Lower bounds from smaller clusters, for charges (+2, −1, −1, −1) of masses (10, 1, 1, 1) in a plane

Four point charges move in a continuous plane, with H = Σ pᵢ²/2mᵢ + Σᵢ<ⱼ qᵢqⱼ/rᵢⱼ and ħ = 1. Particles 1 to 4 have charges +2, −1, −1, −1 and masses 10, 1, 1, 1. E is the bottom of the spectrum, at zero total momentum. No exclusion principle is imposed, as if identical particles were bosons or all had different internal states. Labels such as 12 name groups of particles. Bound E by splitting H.

Bounds are rounded outwards (lower ones down, upper ones up). Gaps, and percentages of them, come from the printed numbers.

If H is split into pieces, E is at least the sum of their ground energies. An attraction −g/r with kinetic energy νk²/2, where the momentum k is conjugate to the separation, has the ground energy −2g²/ν. An isolated pair has ν = 1/mᵢ + 1/mⱼ:
attracting pairs | g | ν | energy alone
12, 13, 14 | 2 | 1.1 | −80/11

Drop the repulsions (23, 24, 34) and divide each particle's kinetic energy equally among its attractions. Rounded down, the pairs get ν₁₂ = ν₁₃ = ν₁₄ = 31/30, so E ≥ −2[3 × 4/(31/30)] ≥ −23.226. Tuning the shares was found to gain under 1%.

At zero total momentum p₁ can be eliminated, and any combination Σcₙpₙ with cⱼ − cᵢ = 1 (and c₁ = 0) is conjugate to the separation of i and j. A semidefinite program picks
k₁₂ = p₂ + 0.045p₃ + 0.045p₄, ν₁₂ = 1.094
k₁₃ = 0.045p₂ + p₃ + 0.045p₄, ν₁₃ = 1.094
k₁₄ = 0.045p₂ + 0.045p₃ + p₄, ν₁₄ = 1.094
To three decimals, Σνk² is 1.098p₂² + 1.098p₃² + 1.098p₄² + 0.201p₂·p₃ + 0.201p₂·p₄ + 0.201p₃·p₄, and twice the kinetic energy is 1.1p₂² + 1.1p₃² + 1.1p₄² + 0.2p₂·p₃ + 0.2p₂·p₄ + 0.2p₃·p₄. Unrounded, the latter minus the former is positive semidefinite. So E ≥ −2[3 × 4/1.094] ≥ −21.938.

A triple can also keep part of a repulsion. Each takes a positive part of the kinetic form, which fixes its three ν (rounded here, with their shares of the isolated values; the rest of each is spent in triples that lack that pair). Its energy is at least inf (hφ)/φ for its Hamiltonian h and any φ > 0 (Barta). Here log φ is a polynomial of 255 terms in compactified distances, and Bernstein expansions verify the infimum. With optimized shares:
123 (and likewise 124, 134): potential −1/r₁₂ − 1/r₁₃ + 1/r₂₃, with ν₁₂ = 0.5500 (50%), ν₁₃ = 0.5500 (50%), ν₂₃ = 0.8830 (44%). Its pair 12 alone would have −3.636, and the triple is above −4.0818.
So E ≥ −3 × 4.0818 ≥ −12.246.

From above, 200 correlated Gaussians give E ≤ −11.695, in ball arithmetic. Relative to that energy:
pieces | E ≥ | gap | seconds
pairs, equal shares | −23.226 | 99% | –
pairs, mixed momenta | −21.938 | 88% | 0.02
triples | −12.246 | 4.7% | 34
Thus −12.246 ≤ E ≤ −11.695, from the row for triples. Triples close 95% of the gap that pairs leave.

The rest is uncertified. The triples' own trial energies add up to −12.118, so up to about 23% of their gap comes from bounding them, and the rest from the splitting. With the repulsions dropped, the best triples would give about −21.9. In the Gaussian state the repulsion is 7.26 (23, 24, 34), or 71% of the pairs' gap of 10.243.

The relaxations' optimal ⟨1/r⟩, beside the Gaussian state's:
pairs | coupling | pairs' optimum | triples' optimum | Gaussians
12, 13, 14 | −2 | 7.31 | 5.1 | 5.11
23, 24, 34 | +1 | dropped | 2.1 | 2.42